Exactly solvable pieces for the spin-3/2 Heisenberg model on a modulated face-centred cubic lattice, J = (2/3, 1, 1/3, 1)

Spins 3/2 sit on an infinite face-centred cubic lattice with a periodic pattern of couplings. Its 3D cell has one site (A), and A(1,0,0) is A shifted by (1,0,0) cells. Each cell's six bonds form four symmetry classes:
class 1, J₁ = 2/3: A–A(1,0,0), A–A(1,−1,0) (making sheets)
class 2, J₂ = 1: A–A(1,0,1) (making chains)
class 3, J₃ = 1/3: A–A(0,0,1), A–A(0,1,1) (making sheets)
class 4, J₄ = 1: A–A(0,1,0) (making chains)
H = Σ J Sᵢ·Sⱼ counts each bond once, with ħ = 1. Bound the ground-state energy per site, e.

Decimal bounds are rounded outwards (lower ones down, upper ones up). Gaps and percentages come from the printed numbers.

Let cₖ be the mean of ⟨S·S⟩ over class k. The classes have 2, 1, 2 and 1 bonds per site, so e = (4/3)c₁ + c₂ + (2/3)c₃ + c₄. An operator inequality on a small piece, averaged over its symmetry copies, constrains c₁, c₂, c₃ and c₄ in any state. Minimizing e under such constraints gives a lower bound. A piece's sites are numbered as listed, and a sum of spins shares its letter with its quantum number.

Single bonds allow −15/4 ≤ c₁, c₂, c₃, c₄ ≤ 9/4, so e ≥ −15, with the optimum c = (−15/4, −15/4, −15/4, −15/4).

Stars.
(a) On the eight-arm star {A, A(1,0,0), A(−1,0,0), A(0,1,0), A(0,−1,0), A(1,−1,0), A(−1,1,0), A(1,0,1), A(−1,0,−1)}, K = S₂+…+S₉ and T = S₁+K give S₁·K = (1/2)T(T+1) − (1/2)K(K+1) − 15/8, with minimum −39/2 at (K, T) = (12, 21/2) (next −18 at (11, 19/2), then −33/2 at (10, 17/2)). Its bonds 1–2, 1–3, 1–6, 1–7 (class 1), 1–8, 1–9 (class 2) and 1–4, 1–5 (class 4) give 4c₁ + 2c₂ + 2c₄ ≥ −39/2, which the last optimum's −30 violates.
(b) The eight-arm star {A, A(0,1,0), A(0,−1,0), A(0,0,1), A(0,0,−1), A(1,0,1), A(−1,0,−1), A(0,1,1), A(0,−1,−1)} has the levels of (a). Its bonds 1–6, 1–7 (class 2), 1–4, 1–5, 1–8, 1–9 (class 3) and 1–2, 1–3 (class 4) give 2c₂ + 4c₃ + 2c₄ ≥ −39/2, which the last optimum's −30 violates.
By (a) and (b), e = (1/3)(4c₁ + 2c₂ + 2c₄) + (1/6)(2c₂ + 4c₃ + 2c₄) ≥ −13/2 − 13/4 = −39/4, now at c = (−9/4, −3, −9/4, −9/4).

Simplices.
(c) On the triangle {A, A(1,0,0), A(0,1,0)}, T = S₁+S₂+S₃ gives S₁·S₂ + S₁·S₃ + S₂·S₃ = (1/2)T(T+1) − 45/8, with minimum −21/4 at T = 1/2 (next −15/4 at 3/2, then −5/4 at 5/2). Its bonds 1–2, 2–3 (class 1) and 1–3 (class 4) give 2c₁ + c₄ ≥ −21/4, which the last optimum's −27/4 violates.
(d) On the tetrahedron {A, A(1,0,0), A(0,1,0), A(0,0,−1)}, T = S₁+S₂+S₃+S₄ gives S₁·S₂ + S₁·S₃ + S₁·S₄ + S₂·S₃ + S₂·S₄ + S₃·S₄ = (1/2)T(T+1) − 15/2, with minimum −15/2 at T = 0 (next −13/2 at 1, then −9/2 at 2). Its bonds 1–2, 2–3 (class 1), 2–4 (class 2), 1–4, 3–4 (class 3) and 1–3 (class 4) give 2c₁ + c₂ + 2c₃ + c₄ ≥ −15/2, which the last optimum's −57/4 violates.
The new optimum also rests on pieces of an earlier kind.
(e) On the two-arm star {A, A(1,0,1), A(−1,0,−1)}, K = S₂+S₃ and T = S₁+K give S₁·K = (1/2)T(T+1) − (1/2)K(K+1) − 15/8, with minimum −6 at (K, T) = (3, 3/2) (next −9/2 at (2, 1/2), then −7/2 at (3, 5/2)). Its two bonds of class 2 give 2c₂ ≥ −6, which the last optimum's −6 just meets.
(f) On the four-arm star {A, A(0,1,0), A(0,−1,0), A(1,0,1), A(−1,0,−1)}, K = S₂+S₃+S₄+S₅ and T = S₁+K give S₁·K = (1/2)T(T+1) − (1/2)K(K+1) − 15/8, with minimum −21/2 at (K, T) = (6, 9/2) (next −9 at (5, 7/2), then −15/2 at (4, 5/2)). Its bonds 1–4, 1–5 (class 2) and 1–2, 1–3 (class 4) give 2c₂ + 2c₄ ≥ −21/2, which the last optimum's −21/2 just meets.
By (e), (f), (c) and (d), e = (1/6)(2c₂) + (1/6)(2c₂ + 2c₄) + (1/3)(2c₁ + c₄) + (1/3)(2c₁ + c₂ + 2c₃ + c₄) ≥ −1 − 7/4 − 7/4 − 5/2 = −7, now at c = (−3/2, −3, 3/8, −9/4).

Complete multipartite pieces gain nothing, as c = (−3/2, −3, 3/8, −9/4) still satisfies all 18 inequalities kept for these pieces, which aren't listed here.

Pieces with weighted inner bonds.
(g) On the 5-site piece {A, A(0,−1,0), A(1,0,0), A(0,1,0), A(1,0,1)}, K = S₄+S₅, L = S₃+K, M = S₂+L and T = S₁+M give 7S₁·M + 3S₃·K = (7/2)T(T+1) − (7/2)M(M+1) + (3/2)L(L+1) − (3/2)K(K+1) − 75/4, with minimum −63 at (K, L, M, T) = (3, 5/2, 4, 5/2) and (3, 7/2, 5, 7/2) (next −60 at (3, 3/2, 3, 3/2) and (3, 9/2, 6, 9/2)). Its bonds 1–3, 3–4 (class 1), 1–5 (class 2), 3–5 (class 3) and 1–2, 1–4 (class 4), counted with their weights, give 10c₁ + 7c₂ + 3c₃ + 14c₄ ≥ −63, which the last optimum's −531/8 violates.
(h) On the 7-site piece {A, A(1,0,0), A(1,−1,0), A(1,0,1), A(−1,0,0), A(−1,1,0), A(−1,0,−1)}, K = S₂+S₃+S₄, L = S₅+S₆+S₇, M = K+L and T = S₁+M give 5S₁·M + 3(S₅·S₆ + S₅·S₇ + S₆·S₇) + 3(S₂·S₃ + S₂·S₄ + S₃·S₄) = (5/2)T(T+1) − (5/2)M(M+1) + (3/2)L(L+1) + (3/2)K(K+1) − 345/8, with minimum −105/2 at (K, L, M, T) = (3/2, 3/2, 3, 3/2), (3/2, 5/2, 4, 5/2) and (5/2, 5/2, 5, 7/2) (next −99/2), up to swapping like groups of sites. Its four class-1, two class-2, four class-3 and two class-4 bonds, counted with their weights, give 20c₁ + 10c₂ + 12c₃ + 6c₄ ≥ −105/2, which the last optimum's −69 violates.
(i) On the 9-site piece {A, A(0,1,0), A(0,−1,0), A(1,0,1), A(−1,0,−1), A(1,0,0), A(1,−1,0), A(−1,0,0), A(−1,1,0)}, K = S₆+S₇, L = S₈+S₉, M = S₂+S₃+S₄+S₅+K+L and T = S₁+M give 2S₁·M + 3S₈·S₉ + 3S₆·S₇ = T(T+1) − M(M+1) + (3/2)L(L+1) + (3/2)K(K+1) − 105/4, with minimum −87/2 at (K, L, M, T) = (0, 0, 6, 9/2), (0, 1, 7, 11/2) and (1, 1, 8, 13/2) (next −81/2), up to swapping like groups of sites. Its bonds 1–6, 1–7, 1–8, 1–9 (class 1), 1–4, 1–5 (class 2) and 1–2, 1–3, 6–7, 8–9 (class 4), counted with their weights, give 8c₁ + 4c₂ + 10c₄ ≥ −87/2, which the last optimum's −93/2 violates.
By (f), (g), (h) and (i), e = (47/306)(2c₂ + 2c₄) + (2/153)(10c₁ + 7c₂ + 3c₃ + 14c₄) + (8/153)(20c₁ + 10c₂ + 12c₃ + 6c₄) + (1/51)(8c₁ + 4c₂ + 10c₄) ≥ −329/204 − 14/17 − 140/51 − 29/34 = −1231/204, now at c = (−45/68, −81/34, 5/34, −195/68).

Trial states give upper bounds.
Point the spins in a plane, and turn them by 90°, 195° and 90° per cell along the three axes. Then c₁ = (9/8)cos 90° + (9/8)cos 105°, c₂ = (9/4)cos 180°, c₃ = (9/8)cos 75° + (9/8)cos 90° and c₄ = (9/4)cos 165°, so e ≤ −4.6174.
Put A up, reversing with each step along the second or third axis. Then 1 of 2, 1 of 1, 1 of 2 and 1 of 1 bonds are antiparallel, so c = (0, −9/4, 0, −9/4) and e ≤ −9/2 = −4.5.
On each antiparallel bond of class 1, 2 or 4, with i up and j down, now apply exp(−2iθ SˣᵢSʸⱼ), and write s = sin θ, u = cos θ. These gates commute, and a partner of spin S shortens a site's mean spin by u^(2S). Summing 2S over a site's partners gives m = 18. With g = uᵐ⁻¹, a gated bond's ⟨S·S⟩ is multiplied by gᵢgⱼ + s(gᵢ + gⱼ), and any other's by u^(2S) for each partner that its ends don't share:
  c₁ = (9/8)u²⁴ − (9/8)u³⁴ − (9/4)su¹⁷
  c₂ = −(9/4)u³⁴ − (9/2)su¹⁷
  c₃ = (9/8)u²⁴ − (9/8)u³⁶
  c₄ = −(9/4)u³⁴ − (9/2)su¹⁷
At s = 0.07, c ≈ (−0.12533, −2.37186, 0.03080, −2.37186) and e ≤ −4.8902.

Each row keeps the pieces above it, except in the last column. Gaps run from the exact fractions above to the −4.8902 of the gated state, relative to its magnitude.
pieces added | inequalities kept for these pieces (the strongest for each left side) | e ≥ | gap | e ≥ from these and single bonds
single bonds | 8 | −15.0000 | 207% | −15.0000
stars | 48 | −9.7500 | 99% | −9.7500
simplices | 4 | −7.0000 | 43% | −8.0000
complete multipartite pieces | 18 | −7.0000 | 43% | −8.5000
pieces with weighted inner bonds | 1589 | −6.0344 | 23% | −6.1552
The last column also rests on:
  4c₁ ≥ −12, from equal weights on the square {A, A(0,1,0), A(1,0,0), A(−1,1,0)} (opposite corners first)
  2c₁ + 2c₂ + 2c₃ + 2c₄ ≥ −27/2, from equal weights on the square pyramid {A, A(1,0,0), A(0,−1,−1), A(0,0,−1), A(1,−1,0)}
  10c₁ + 14c₂ + 3c₃ + 7c₄ ≥ −63, from weights 7 (1–2, 1–3, 1–4, 1–5) and 3 (3–4, 3–5) on the 5-site piece {A, A(−1,0,−1), A(1,0,0), A(0,1,0), A(1,0,1)}
  3c₁ + 7c₂ + 10c₃ + 14c₄ ≥ −63, from weights 7 (1–2, 1–3, 1–4, 1–5) and 3 (3–4, 3–5) on the 5-site piece {A, A(0,1,0), A(0,0,1), A(0,−1,0), A(1,0,1)}
  for simplices, e = (2/3)c₂ + (1/3)c₄ + (1/3)(2c₁ + c₄) + (1/3)(2c₁ + c₂ + 2c₃ + c₄) ≥ −5/2 − 5/4 − 7/4 − 5/2 = −8
  for complete multipartite pieces, e = (1/3)(−c₃) + (1/12)(4c₁) + (1/2)(2c₁ + 2c₂ + 2c₃ + 2c₄) ≥ −3/4 − 1 − 27/4 = −17/2
  for pieces with weighted inner bonds, e = (23/609)(10c₁ + 7c₂ + 3c₃ + 14c₄) + (5/203)(10c₁ + 14c₂ + 3c₃ + 7c₄) + (4/609)(3c₁ + 7c₂ + 10c₃ + 14c₄) + (1/29)(20c₁ + 10c₂ + 12c₃ + 6c₄) ≥ −69/29 − 45/29 − 12/29 − 105/58 = −357/58
Of the inequalities kept in all rows together, 1646 aren't printed above, as no bound in the table needs them.

So −6.0344 ≤ e ≤ −4.8902. The gated state leaves slack 1.0126 in (f), 12.0300 in (g), 12.4132 in (h) and 9.2913 in (i). Multiplied by 47/306, 2/153, 8/153 and 1/51, that is 14%, 14%, 57% and 16% of the gap of 1.1442 (101% in all, owing to rounding). With e ≤ −4.8902, single bonds and the lettered inequalities force −2.496 ≤ c₁ ≤ 1.395; −3.000 ≤ c₂ ≤ 0.915; c₃ ≥ −2.520; c₄ ≤ −0.150.